Fermions at fillings 3/8, 1/2 and 2/3 of the lowest Landau level, with V₁ = 1, V₃ = 1, V₅ = 0.3 and V₇ = 0.1

Spin-polarized fermions on the infinite plane are confined to the lowest Landau level, with ν particles per flux quantum. A pair with relative angular momentum m costs Vₘ, with V₁ = 1, V₃ = 1, V₅ = 0.3 and V₇ = 0.1, and all others zero. We bound e, the least energy per particle, in this projected model.

Bounds are rounded outwards: lower ones down, and upper ones (the trial states' energies) up. Gaps and percentages come from the printed numbers.

The guiding centres Rⱼ have a structure factor s = ⟨|Σⱼ exp(ik·Rⱼ)|²⟩/N ≥ 0, averaged over angles and without the mean density's peak. Write x = k² and [f] = ∫s f exp(−x/2) dx. A particle has on average aₘ = 2ν − 2(−1)ᵐ + [Lₘ] ≥ 0 partners of relative angular momentum m, with Laguerre's Lₘ(x). The statistics make aₘ = 0 for even m. Pairs of holes can't be negative in number either, so aₘ ≥ 8 − 4/ν for odd m. With U = L₁ + L₃ + 0.3L₅ + 0.1L₇ = 12/5 − (31/5)x + (81/20)x² − (5/4)x³ + (5/24)x⁴ − (1/50)x⁵ + (7/7200)x⁶ − (1/50400)x⁷, e = ½ΣVₘaₘ = 2.4ν + 2.4 + [U]/2. Since s ≥ 0, any W ≤ U has [W] ≤ [U]. A certificate is a W whose moment the constraints bound from below. Interval arithmetic proves each inequality for all x > 0.

Those are the pair constraints. For three-fermion operators O, ⟨O†O + OO†⟩ ≥ 0 gives matrix conditions on the same unknowns. T2 is for a pair with odd m and a hole with angular momentum j about it, up to some m + j. Its diagonal is aₘ/4 + [ψ] ≥ 1, where ψ = 2(i!/(i + l)!) xˡ Lᵢ⁽ˡ⁾(x)² exp(−x/2), i = min(m, j) and l = |m − j|. T1 is for three particles, up to some total angular momentum, and starts with 3a₁ + a₃ ≥ 16 − 16/(3ν).

ν = 3/8.
W = −1.533L₀ − 0.789L₂ + 0.404L₃ − 0.453L₄ − 0.191L₆ − 0.041L₈ + 0.006L₁₀ + 0.002L₁₁ = −2.595 + 3.57x − 5.928x²/2 + 6.474x³/6 − 4.268x⁴/24 + 1.006x⁵/120 + 0.845x⁶/720 − 1.052x⁷/5040 + 0.559x⁸/40320 − 0.17x⁹/362880 + 0.028x¹⁰/3628800 − 0.002x¹¹/39916800 ≤ U

x | 0.5 | 1 | 1.5 | 2 | 4 | 5.6 | 7 | 11.3
U | 0.169 | −0.811 | −1.093 | −1.047 | −1.090 | −3.536 | −9.191 | −84.85
W | −1.427 | −1.078 | −1.094 | −1.204 | −1.443 | −3.542 | −9.548 | −84.91

So [W] = −6.814 + 5.19ν + 0.404a₃ + 0.002a₁₁, and e ≥ 3.3 − 2.433875 = 0.866125.

ν = 1/2. Use T2 for m = 1 and j = 1, with ψ = 2(1 − x)² exp(−x/2). The optimum with pair constraints alone violates it, with a₁/4 + [ψ] = 0.860.
W = −2.215L₀ + 0.45225L₁ − 1.025L₂ + 0.058L₃ − 0.636L₄ − 0.136L₆ + 0.1L₇ + 1.113ψ = −3.40175 + 4.08375x − 4.607x²/2 + 1.706x³/6 + 0.824x⁴/24 − 1.284x⁵/120 + 0.564x⁶/720 − 0.1x⁷/5040 + 1.113ψ ≤ U

x | 0.5 | 1 | 1.7 | 4 | 7.6 | 10 | 15
U | 0.169 | −0.811 | −1.098 | −1.090 | −13.28 | −47.46 | −355
W | −1.465 | −1.313 | −1.100 | −2.298 | −13.30 | −49.11 | −355

So [W] = −10609/2400 + 0.1a₇ + 1.113(a₁/4 + [ψ] − 1) + 0.058(3a₁ + a₃ − 16/3), and e ≥ 3.6 − 10609/4800 = 6671/4800.

ν = 2/3.
W = −1.71L₀ − 0.83L₂ + 0.41L₃ − 0.43L₄ + 0.07L₅ − 0.12L₆ + 0.1L₇ = −2.51 + 1.82x − 1.18x²/2 − 0.49x³/6 + 1.62x⁴/24 − 1.45x⁵/120 + 0.58x⁶/720 − 0.1x⁷/5040 ≤ U

x | 0.5 | 1 | 1.6 | 4 | 6.8 | 10 | 15.6
U | 0.169 | −0.811 | −1.101 | −1.090 | −8.087 | −47.46 | −442
W | −1.754 | −1.305 | −1.114 | −2.016 | −8.150 | −51.17 | −445

So [W] = −17/6 + 0.41(a₃ − 2) + 0.07(a₅ − 2) + 0.1(a₇ − 2), and e ≥ 4 − 17/12 = 31/12.

Upper bounds come from Hartree–Fock states. Uniform occupation gives 2νΣVₘ, and each density wave adds its direct energy less its exchange. Laughlin's 1/p state has aₘ = 0 for m < p, so its energy is at most the largest that the constraints then allow. Two crystals that converged poorly are left out.

State | ν = 3/8 | ν = 1/2 | ν = 2/3
uniform occupation | 1.800 | 2.400 | 3.200
stripes | 1.263 (period 5.6) | 1.934 (period 5.6) | 2.929 (period 5.5)
triangular Wigner crystal | 1.515 | – | 3.014 (of holes)
triangular crystal of 2-particle bubbles | 1.195 | 2.014 | 2.876 (of holes)
triangular crystal of 3-particle bubbles | 1.319 | 1.979 | 2.985 (of holes)
triangular crystal of 4-particle bubbles | 1.545 | 2.047 | –
domains of Laughlin's 1/3 and 2/3 | 2.182 | 2.837 | 3.328

Optimized lower bounds follow, first from the pair constraints up to a given m, and last with one group of them left out.

Constraints | ν = 3/8 | ν = 1/2 | ν = 2/3 | Time
m ≤ 7 | 0.600 | 1.334 | 2.592 | 0.04 s
m ≤ 11 | 0.867 | 1.496 | 2.730 | 0.06 s
m ≤ 15 | 0.880 | 1.500 | 2.737 | 0.08 s
m ≤ 19 | 0.882 | 1.500 | 2.739 | 0.1 s
pairs and T1 to 15 | 0.884 | 1.677 | 2.739 | 0.2 s
pairs and T2 to 4 | 0.883 | 1.556 | 2.739 | 0.1 s
pairs and T2 to 10 | 0.941 | 1.694 | 2.762 | 0.5 s
pairs and T1 to 15 and T2 to 16 | 0.958 | 1.730 | 2.771 | 1.2 s
m ≤ 19 without aₘ ≥ 0 | 0.548 | 1.398 | 2.739 | –
m ≤ 19 without hole pairs | – | – | 2.533 | –

With gaps relative to the best trial energy:
At ν = 3/8, 0.958 ≤ e ≤ 1.195 (20%); T1 and T2 close 24% of the gap that pairs leave.
At ν = 1/2, 1.730 ≤ e ≤ 1.934 (11%); T1 and T2 close 53% of the gap that pairs leave.
At ν = 2/3, 2.771 ≤ e ≤ 2.876 (3.7%); T1 and T2 close 23% of the gap that pairs leave.

The first amplitudes at the relaxations' optima are uncertified, and 0 means under 0.0005.

m | 1 | 3 | 5 | 7
ν = 3/8: aₘ with pair constraints | 1.19 | 0 | 1.35 | 1.71
with T1 and T2 | 1.17 | 0 | 2.16 | 1.00
in the best trial state | 1.09 | 0.66 | 1.48 | 1.91
ν = 1/2: aₘ with pair constraints | 1.92 | 0 | 3.37 | 0.67
with T1 and T2 | 1.69 | 0.76 | 2.88 | 1.44
in the best trial state | 1.77 | 1.32 | 1.85 | 2.26
ν = 2/3: aₘ with pair constraints | 2.48 | 2.00 | 2.32 | 3.08
with T1 and T2 | 2.44 | 2.00 | 2.79 | 2.63
in the best trial state | 2.52 | 2.19 | 2.54 | 2.81